Bounds on the spin states of a linear bridge between formally t₂g¹ and t₂g⁵ ions

The cluster has eight orbitals and 10 electrons, with model parameters in eV:
- ion A: orbitals xz, yz and xy at ε = 0.8, with xz and yz raised by 0.5; U = 4, J = 0.6
- ligand L: orbitals x and y at ε = 0; no interaction
- ion B: orbitals xz, yz and xy at ε = −11, with xz and yz raised by 0.5; U = 4, J = 0.6
Each atom has Σ εᵢnᵢ + U Σ nᵢ↑nᵢ↓, plus Kanamori's (U − 5J/2)nᵢnⱼ − 2J Sᵢ·Sⱼ + J(c†ᵢ↑c†ᵢ↓cⱼ↓cⱼ↑ + h.c.) for each pair of its orbitals. The hopping −t Σσ (c†ᵢσ cⱼσ + h.c.) has t = 0.7 for A(xz)–L(x), A(yz)–L(y), B(xz)–L(x) and B(yz)–L(y).

E(S) is this finite model's lowest energy with total spin S, measured from −24.7 eV, the rounded minimum without hopping. Which spin is lowest, and how much of the Hilbert space does a proof need?

Bounds are rounded outwards (lower ones down, upper ones up, after a tiny safety margin that can shift even round values). Unless stated otherwise, differences and percentages come from the printed numbers.

Write n(s) for an atom with n electrons and spin s. The atomic multiplets used below are
- A: 1(1/2) at 0.8; 2(1) at 4.3; 2(0) at 5.5; 3(3/2) at 10; 3(1/2) at 11.8
- L: 0 for any filling
- B: 4(1) at −26.8; 4(0) at −25.6, −25.072 and −23.328; 5(1/2) at −25.5; 6(0) at −22

Sort the states of spin S into classes by the multiplet on each atom. If a state's parts have lengths xₖ, then ⟨H⟩ ≥ Σ fₖxₖ² − 2Σ τₖₗxₖxₗ, where fₖ is class k's atomic energy and τₖₗ, for l < k, is the norm of the hopping between two classes. So this comparison matrix's lowest eigenvalue bounds E(S) from below. H also conserves the parity of the electron count in each of {A(xz), L(x), B(xz)}, {A(yz), L(y), B(yz)}, A(xy) and B(xy), so each parity sector can have its own matrix, and E(S) is at least the least of their bounds. Numerically a lowest state lies in (odd, even, odd, even) for S = 0 and (even, odd, odd, even) for S = 1. There the matrix has 64 classes for S = 0 and 78 classes for S = 1, of which the table lists the main ones.

class | A L B | f | τ to earlier rows, S = 0 | τ to earlier rows, S = 1 | x² at the bound, S = 1 | true weight
1 | 1(1/2) 4(0) 5(1/2) | 0 | – | – | 0.740 | 0.846
2 | 2(1) 4(0) 4(1) | 2.2 | – | – | 0.020 | 0.003
3 | 2(0) 4(0) 4(1) | 3.4 | no such state | – | 0.002 | 0.0003
4 | 2(1) 4(0) 4(0) | 3.4 | no such state | – | 0.010 | 0.001
5 | 1(1/2) 3(1/2) 6(0) | 3.5 | 0.700 to 1 | 0.700 to 1 | 0.028 | 0.030
6 | 2(1) 3(1/2) 5(1/2) | 3.5 | 1.21 to 1, 0.990 to 2 | 1.21 to 1, 0.990 to 2, 0.990 to 4 | 0.153 | 0.095
7 | 2(1) 4(0) 4(0) | 3.928 | no such state | 0.776 to 6 | 0.005 | 0.0003
8 | 2(0) 3(1/2) 5(1/2) | 4.7 | 0.700 to 1 | 0.700 to 1, 0.990 to 3 | 0.020 | 0.017
9 | 2(1) 4(0) 4(0) | 5.672 | no such state | 0.614 to 6 | 0.001 | 0.00009
10 | 2(1) 2(0) 6(0) | 7 | no such state | 0.857 to 5, 0.990 to 6 | 0.005 | 0.002
11 | 2(1) 2(1) 6(0) | 7 | 0.857 to 5, 0.990 to 6 | 0.700 to 5, 0.990 to 6 | 0.004 | 0.001
12 | 3(3/2) 2(1) 5(1/2) | 9.2 | 1.14 to 6 | 1.14 to 6 | 0.002 | 0.002
13 | 3(1/2) 2(0) 5(1/2) | 11 | 0.926 to 6, 0.783 to 8 | 0.926 to 6, 0.783 to 8 | 0.002 | 0.0009
14 | 3(1/2) 2(1) 5(1/2) | 11 | 0.350 to 6, 1.05 to 8 | 0.700 to 6, 1.05 to 8 | 0.002 | 0.0003
the rest | … | … | … | … | 0.006 | 0.0009

With their entries unrounded, the whole matrices' lowest eigenvalues are at least −0.6918 and −0.8020. Next, keep all states below a cut in f. Alone they give an upper bound. Keeping their coupling to the rest, whose own block is replaced by floors from its comparison matrix, gives a lower bound. For S = 1 the cuts keep 7, 16, 125, 207 and 600 of 1512 states. The last row is a verified diagonalization, and the others took 20 s in all.

method | E(0) | E(1)
classes by charge alone | ≥ −0.7637 | ≥ −0.7261
classes by multiplet | ≥ −0.6918 | ≥ −0.8020
classes by multiplet and parity | ≥ −0.6918 | ≥ −0.8020
cut at 1 eV | [−0.692, 0.001] | [−0.802, 0.001]
cut at 3 eV | [−0.692, 0.001] | [−0.802, 0.001]
cut at 6 eV | [−0.6674, −0.5834] | [−0.6591, −0.5846]
cut at 10 eV | [−0.6372, −0.6147] | [−0.6433, −0.6187]
cut at 16 eV | [−0.6330, −0.6324] | [−0.6372, −0.6366]
all states | [−0.63291, −0.63290] | [−0.63710, −0.63709]

For S = 1 the multiplet bound in the sector shown misses the last row's upper end by 0.16491 eV, or 26% of |E(1)|, which measures the gain from hopping. Making the true state's couplings between classes all negative accounts for <0.1% of the unrounded slack; that part is interference around loops of classes. Finer classes needn't help: for S = 1, splitting the charge classes by multiplet lowers the bound. The ground state is a triplet, as the same diagonalization puts the spins not shown at or above 1.426 eV, and the singlet is 4.18 to 4.20 meV higher. Given its upper bound, the rows down to the cut at 16 eV already exclude the other spin shown.

With every hopping scaled, the bound by multiplet and parity and a Lanczos vector give these brackets.

factor | E(0) | E(1) | width/|E(1)|
0.25 | [−0.04168, −0.04137] | [−0.04210, −0.04139] | 1.7%
0.5 | [−0.1685, −0.1638] | [−0.176, −0.164] | 7.3%
1.5 | [−1.572, −1.357] | [−2.005, −1.373] | 46%
2 | [−2.750, −2.284] | [−3.646, −2.320] | 57%